Two equal rooms joined by one door

The hard box 0 < x < 6, 0 < y < 4 has a thin hard wall at x = 3, open for 1 < y < 2. Bound the lowest levels of the continuum −∇².

Bounds, including those on the lowest level's shift, are rounded outwards (lower ones down, upper ones up). Gaps and the shift come from the printed numbers.

Without the wall, the first levels are 13π²/144 = 0.8910 and 25π²/144 = 1.7135. With the door shut, the first is 25π²/144 = 1.7135. At energy E, the mode sin qy with q = mπ/4 has κ = √(q² − E), and with unit value at the wall and zero at both ends, its slope drops there by D = 2κ coth 3κ.

Weinstein's method lowers the levels by relaxing ψ = 0 on the wall to the single condition ∫gψ dy = 0. Take g = 2 on (0, 0.75), 9 on (0.75, 1), 12 on (2, 2.25) and 3 on (2.25, 4), so that G = ∫g sin qy dy = [2 + 7 cos(3q/4) − 9 cos(q) + 12 cos(2q) − 9 cos(9q/4) − 3 cos(4q)]/q. At E = 1.54:

m | κ | D | G | G²/D ≤
1 | 0.96081i | −7.248 | 7.9095 | −8.631
2 | 0.9630 | 1.938 | −1.277 | 0.842
3 | 2.003 | 4.006 | 2.1213 | 1.124
4 | 2.886 | 5.772 | 2.765 | 1.325
5 | 3.726 | 7.452 | 3.051 | 1.250
6 | 4.546 | 9.092 | −3.400 | 1.272
7 | 5.356 | 10.71 | −2.561 | 0.613
8 | 6.159 | 12.32 | 0.318 | 0.009
9 | 6.959 | 13.92 | 1.606 | 0.186
10 | 7.755 | 15.51 | −1.2703 | 0.105

The later terms add at most 1.533, for a total of at most −0.372. A negative total means that the constraint removes the one level below E, so λ₁ ≥ 1.54. From above, let ψ solve −∇²ψ = Eψ in each room. Across the door it is piecewise linear, with 0 at the ends and 1 at 1.5. Its transform is F = [−2 sin(q) + 4 sin(3q/2) − 2 sin(2q)]/q². At E = 1.62:

m | κ | D | F | F²D ≤
1 | 1.001574i | −14.544 | 0.4560 | −3.024
2 | 0.9205 | 1.856 | 0.336 | 0.210
3 | 1.983 | 3.966 | −0.170 | 0.115
4 | 2.872 | 5.744 | −0.4053 | 0.944
5 | 3.715 | 7.430 | −0.137 | 0.140
6 | 4.53725 | 9.0745 | 0.21743 | 0.430
7 | 5.348 | 10.70 | 0.2352 | 0.592
9 | 6.953 | 13.91 | −0.1423 | 0.282
10 | 7.750 | 15.50 | −0.078 | 0.095
11 | 8.545 | 17.09 | 0.028 | 0.014

The modes that the table skips have F = 0. The later terms add at most 0.125, for a total of at most −0.077. This has the sign of ∫|∇ψ|² − Eψ², so λ₁ ≤ 1.62. With several functions of each kind the sums become matrices, whose negative eigenvalues count the levels. The first row below starts afresh, with a constant g on each piece of wall and a single hat function in each door, and later rows subdivide these, most finely near the wall's tips. Levels that the first row already fixes to within 0.05% are left out.

functions g, ψ | λ₁ | λ₃ | λ₅ | λ₁'s gap/shift | time
2, 1 | 1.43 to 1.62 | 3.25 to 3.50 | 3.99 to 4.58 | 143% | 0.1 s
7, 3 | 1.562 to 1.598 | 3.434 to 3.474 | 4.35 to 4.49 | 27% | 0.1 s
13, 7 | 1.5759 to 1.5844 | 3.452 to 3.462 | 4.408 to 4.440 | 6.4% | 0.2 s
27, 17 | 1.57984 to 1.58052 | 3.456 to 3.458 | 4.422 to 4.426 | 0.51% | 0.4 s

The shift of λ₁ from the shut room is 0.1329 to 0.1337, and the table divides by the first. This shift is also the splitting from the lowest odd state, since that ignores the door.